Ground state of 12 particles with the logarithmic repulsion −ln r on a ring torus

12 identical classical particles lie on the torus (ρ − 3)² + z² = 1 (ρ is the distance from the z axis). Each of the 66 pairs adds v = −ln r, with r the straight-line distance. Enclose the lowest energy E₀ over all configurations.

Bounds are rounded outwards (lower ones down, upper ones up). Gaps come from the printed bounds.

The tangent in r² at r = 5.91 gives v ≥ −1.2767 − 0.014316r² (rounded outwards). All points lie in a ball of squared radius 16, so Σ_pairs r² ≤ 2304, and E₀ ≥ −117.3. A regular 12-gon at ρ = 4 has the distances 2.071, 4, 5.657, 6.928, 7.727, 8. Unrounded, they give v = −0.7278154, −1.386294, −1.732868, −1.935601, −2.044773, −2.079442, so E₀ ≤ −106.4048.

The best of 600 numerical descents (point group D12h), with its particles grouped by place on the meridian, and with distances and energies from the unrounded positions:
particles | ρ | z | azimuths φ (°) | nearest r | Σv within
12 | 4 | 0 | 0 30 60 90 120 150 180 210 240 270 300 330 | 2.071 | −106.40487
The total, verified and rounded up, gives E₀ ≤ −106.4048.

Let K(x, x′) = Σ_m K_m(s, s′) cos m(φ − φ′), s being the place on the meridian. If each K_m is a positive semidefinite form in a few functions of s, then Σ_ij K, with i = j included, is a sum of squares. Subtracting it and sharing the one-body terms among the pairs gives E₀ ≥ 66 min [v − 2K(x, x′) + W(x) + W(x′)] with W = −K(x, x)/11. With functions adapted to the trial configuration above, a semidefinite program picks K at sampled positions, and the minimum is then bounded rigorously on small cells that cover all positions. Its dual, the relaxed optimum, is a pair distribution that no configuration need have. The table gives its (uncertified) particle count and mean z. Gaps are relative to 12a|v′(a)| = 12.0, with a = 2.07 the median nearest distance.
functions for m = 0, 1, … | relaxed optimum | lower bound | gap | seconds
2 1 1 1 | 12 at ≈0 | −109.06 | 22% | 6.5
4 3 1 1 1 | 12 at ≈0 | −107.78 | 11% | 6.7
5 3 3 3 2 1 1 | 12 at ≈0 | −106.755 | 2.9% | 7.6
6 5 5 5 3 3 2 2 1 1 1 | 12 at ≈0 | −106.4075 | 0.023% | 8.0

A harmonic costs nothing on a thin ring where its own sum vanishes. On the trial's largest row, the unrounded angles give Σ_ij cos m(φ − φ′) = 0 for m = 1 to 10. Most of the best kernel's gap of 0.0027 is lost in passing from sampled positions to whole cells.

In all, −106.4075 ≤ E₀ ≤ −106.4048, a gap of 0.023% against the tangent's 91%.